Certified correlations of the spin-1 Heisenberg sawtooth chain

Each cell n ∈ ℤ has spins aₙ and bₙ of length 1 (ħ = 1), and

H = Σₙ [aₙ·bₙ + bₙ·aₙ₊₁ + aₙ·aₙ₊₁].

Bound the mean of O = aₙ·bₙ, averaged over n, in every ground state, and then other correlations.

Bounds are rounded outwards (lower ones down, upper ones up). Widths come from the printed bounds.

The spectrum of O runs from −2 to 1. A matrix-product state of bond dimension χ = 48 has energy at most U = −2.3397 per cell. A ground state of H is a trial state for H + tΣₙO, so if that operator's energy is at least L(t), then t⟨O⟩ ≥ L(t) − U.

For t = 0.5, that operator is the sum of the translates of

K = 0.78 a₁·b₁ + 0.72 a₂·b₂ + 0.66 b₁·a₂ + 0.34 b₂·a₃ + 0.62 a₁·a₂ + 0.38 a₂·a₃.

The lowest sectors of K begin at −3.018 for total spin 0, −3.027 for 1 and −2.817 for 2. So ⟨O⟩ ≥ (−3.027 + 2.3397)/0.5 ≥ −1.375.

For t = −0.25, take

K = 0.25 a₁·b₁ + 0.5 a₂·b₂ + 0.5 b₁·a₂ + 0.5 b₂·a₃ + 0.5 a₁·a₂ + 0.5 a₂·a₃.

The lowest sectors of K begin at −2.25 for total spin 0, −2.25 for 1 and −2.25 for 2. So ⟨O⟩ ≤ (−2.25 + 2.3397)/(−0.25) ≤ −0.358.

Averaged over translations, any state's density matrix on the consecutive sites b₁, a₂, b₂, a₃, b₃, a₄, b₄ (written b₁…b₄) has equal marginals on its first and last five spins. Minimizing the energy over all such matrices, at round values of t picked with hindsight from the optimization below, gives:

t | L(t) | ⟨O⟩
−0.2 | −2.1855 | ≤ −0.771
−0.1 | −2.2537 | ≤ −0.860
−0.05 | −2.2998 | ≤ −0.798
0.1 | −2.4589 | ≥ −1.192
0.2 | −2.5738 | ≥ −1.171
0.5 | −3.001 | ≥ −1.323

With t optimized for each side, and shown rounded, the interval closes as follows. Each row rests on separate certificates, which are not printed. Widths are fractions of the operator's spectral range.

best cluster tried of each length, by L(0) | L(0) | best t (lower, upper) | ⟨O⟩ | width | time
a₁b₁a₂ | −3.00001 | 1.0, −0.50 | −1.661 to 0.321 | 66% | 0.06 s
a₁…b₂ | −2.554 | 0.554, −0.33 | −1.388 to 0.224 | 54% | 0.1 s
a₁…a₃ | −2.376 | 0.409, −0.169 | −1.288 to −0.755 | 18% | 0.2 s
a₁…b₃ | −2.364 | 0.325, −0.1426 | −1.224 to −0.788 | 15% | 0.3 s
b₁…b₄ | −2.351 | 0.199, −0.101 | −1.171 to −0.860 | 10% | 1 s

Without any U, b₁…b₄ allows −2 to 1; with U = −1.49999 (χ = 1), −2 to 1; with U = −2.222 (χ = 2), −1.488 to −0.213; with U = −2.279 (χ = 4), −1.355 to −0.467; with U = −2.3378 (χ = 8), −1.180 to −0.842.

The same method bounds other means. The last two columns, from the density matrix that gives L(0) and from the trial state, are uncertified.

operator | spectral range | proved on b₁…b₄ | width | at L(0) | trial state
aₙ·bₙ | 3 | −1.171 to −0.860 | 10% | −1.041 | −1.086
aₙ·aₙ₊₁ | 3 | −0.511 to −0.013 | 17% | −0.269 | −0.167
(aₙ·bₙ)² | 3 | 1.442 to 1.787 | 12% | 1.598 | 1.616
bₙ·bₙ₊₁ | 3 | −0.081 to 0.391 | 16% | 0.150 | 0.106
aₙ·bₙ₊₁ | 3 | 0.070 to 0.531 | 15% | 0.327 | 0.318
aₙ·aₙ₊₂ | 3 | −0.464 to 0.179 | 21% | −0.137 | −0.142
bₙ·bₙ₊₂ | 3 | −0.931 to 0.026 | 32% | −0.464 | −0.409
aₙ·bₙ₊₂ | 3 | −0.364 to 0.485 | 28% | 0.077 | 0.086

The signs of ⟨bₙ·bₙ₊₁⟩, ⟨aₙ·aₙ₊₂⟩, ⟨bₙ·bₙ₊₂⟩ and ⟨aₙ·bₙ₊₂⟩ stay open.